Quenched free energy of a disordered Ising chain in a field

Ising spins ± sit on an infinite chain. A step adds a spin, with weight x if it equals the last one, times u if it is + or v if it is −. Steps are independently of type A with (u, v) = (4, 1) or B with (u, v) = (1, 4), with probabilities 2/3 and 1/3, and x = 4 throughout. Bound γ = lim ⟨ln Z⟩/N = −βf per step.

Bounds are rounded outwards (lower ones down, upper ones up), as are the least and greatest ratios below. Gaps come from the printed numbers.

The state is the last spin, + or −. From the old state (row) to the new (column), the transfer matrices are A = [16 1; 4 4] and B = [4 4; 1 16].

By Jensen, averaging Z itself bounds γ from above: (2/3)A + (1/3)B = [12 2; 3 8] has the characteristic polynomial λ² − 20λ + 90 and top eigenvalue 10 + √10 ≈ 13.1623, so γ ≤ 2.5774. Multiplying each type's matrix by some c > 0 only adds ⟨ln c⟩ to γ, but can improve this annealed bound (Morita). Annealing shifts the types' frequencies to 0.787 and 0.213, and c = (5, 7) counters that. It gives [188 38; 47 152]/3, with eigenvalue (170 + √2110)/3 ≈ 71.9782, and subtracting (2/3) ln 5 + (1/3) ln 7 leaves γ ≤ 2.5548. Such weights on runs of 2, 3 and 4 steps give 2.5393, 2.53715 and 2.536722. From below, ln Z is convex in the entries' logarithms, so each entry may be replaced by its geometric mean: [10.07937 1.587401; 2.519842 6.349604] has eigenvalue 10.9490, and γ ≥ 2.3932.

End the product of matrices with the column e = (3, 1), which doesn't change γ. A step M after the k steps W multiplies Z by a weighted mean of the ratios of WMe's components to We's, whatever came earlier. So the mean logarithms of the least and greatest ratio bound γ.
k = 0: Ae = (49, 16): 16 to 49/3; Be = (16, 19): 16/3 to 19. So (2/3) ln 16 + (1/3) ln(16/3) ≤ γ ≤ (2/3) ln(49/3) + (1/3) ln 19, or 2.406 ≤ γ ≤ 2.844.
k = 1: AAe = (800, 260): 65/4 to 800/49; ABe = (275, 140): 275/49 to 35/4; BAe = (260, 305): 305/19 to 65/4; BBe = (140, 320): 35/4 to 320/19. So (4/9) ln(65/4) + (2/9) ln(275/49) + (2/9) ln(305/19) + (1/9) ln(35/4) ≤ γ ≤ (4/9) ln(800/49) + (2/9) ln(35/4) + (2/9) ln(65/4) + (1/9) ln(320/19), or 2.480 ≤ γ ≤ 2.657.
k = 2: AAAe = (13060, 4240): 212/13 to 653/40; AABe = (4540, 1660): 227/40 to 83/13; ABAe = (4465, 2260): 113/7 to 893/55; ABBe = (2560, 1840): 512/55 to 92/7; BAAe = (4240, 4960): 992/61 to 212/13; BABe = (1660, 2515): 83/13 to 503/61; BBAe = (2260, 5140): 257/16 to 113/7; BBBe = (1840, 5260): 92/7 to 263/16. So 2.513 ≤ γ ≤ 2.586.
k = 3: AAAAe = (213200, 69200): 865/53 to 16.325; AAABe = (74300, 24800): 5.689 to 310/53; AABAe = (73700, 26900): 1345/83 to 16.234; AABBe = (42800, 17600): 9.427 to 880/83; ABAAe = (72800, 36800): 16.283 to 16.305; ABABe = (29075, 16700): 6.511 to 835/113; ABBAe = (41300, 29600): 370/23 to 16.133; ABBBe = (34700, 28400): 13.554 to 355/23; BAAAe = (69200, 80900): 16.310 to 865/53; BAABe = (24800, 31100): 310/53 to 6.271; BABAe = (26900, 40625): 16.153 to 1345/83; BABBe = (17600, 32000): 880/83 to 12.724; BBAAe = (36800, 83600): 16.264 to 16.284; BBABe = (16700, 41900): 835/113 to 8.152; BBBAe = (29600, 84500): 16.064 to 370/23; BBBBe = (28400, 86000): 355/23 to 16.350. The unrounded ratios give 2.526 ≤ γ ≤ 2.557.

Gaps are relative to the plain annealed bound's excess over the last row's midpoint, 0.0408.
k | sequences | γ ≥ | γ ≤ | gap | time
3 | 16 | 2.526 | 2.557 | 76% | <0.01 s
4 | 32 | 2.532 | 2.545 | 32% | <0.01 s
5 | 64 | 2.5349 | 2.5401 | 13% | <0.01 s
6 | 128 | 2.5359 | 2.5381 | 5.4% | <0.01 s
7 | 256 | 2.53634 | 2.53722 | 2.2% | <0.01 s
8 | 512 | 2.53650 | 2.53688 | 0.93% | <0.01 s
10 | 2,048 | 2.536606 | 2.536669 | 0.15% | <0.01 s
12 | 8,192 | 2.536622 | 2.536634 | 0.029% | 0.03 s
14 | 32,768 | 2.5366256 | 2.5366275 | 0.0047% | 0.1 s
16 | 131,072 | 2.53662610 | 2.53662642 | 0.00078% | 0.5 s

The periodic chain ABA = [1360 385; 640 340] grows at 2.4512 per step, below γ. Long pure stretches, with eigenvalues 10 + 2√10 and 10 + 2√10, give 2.7927, above γ.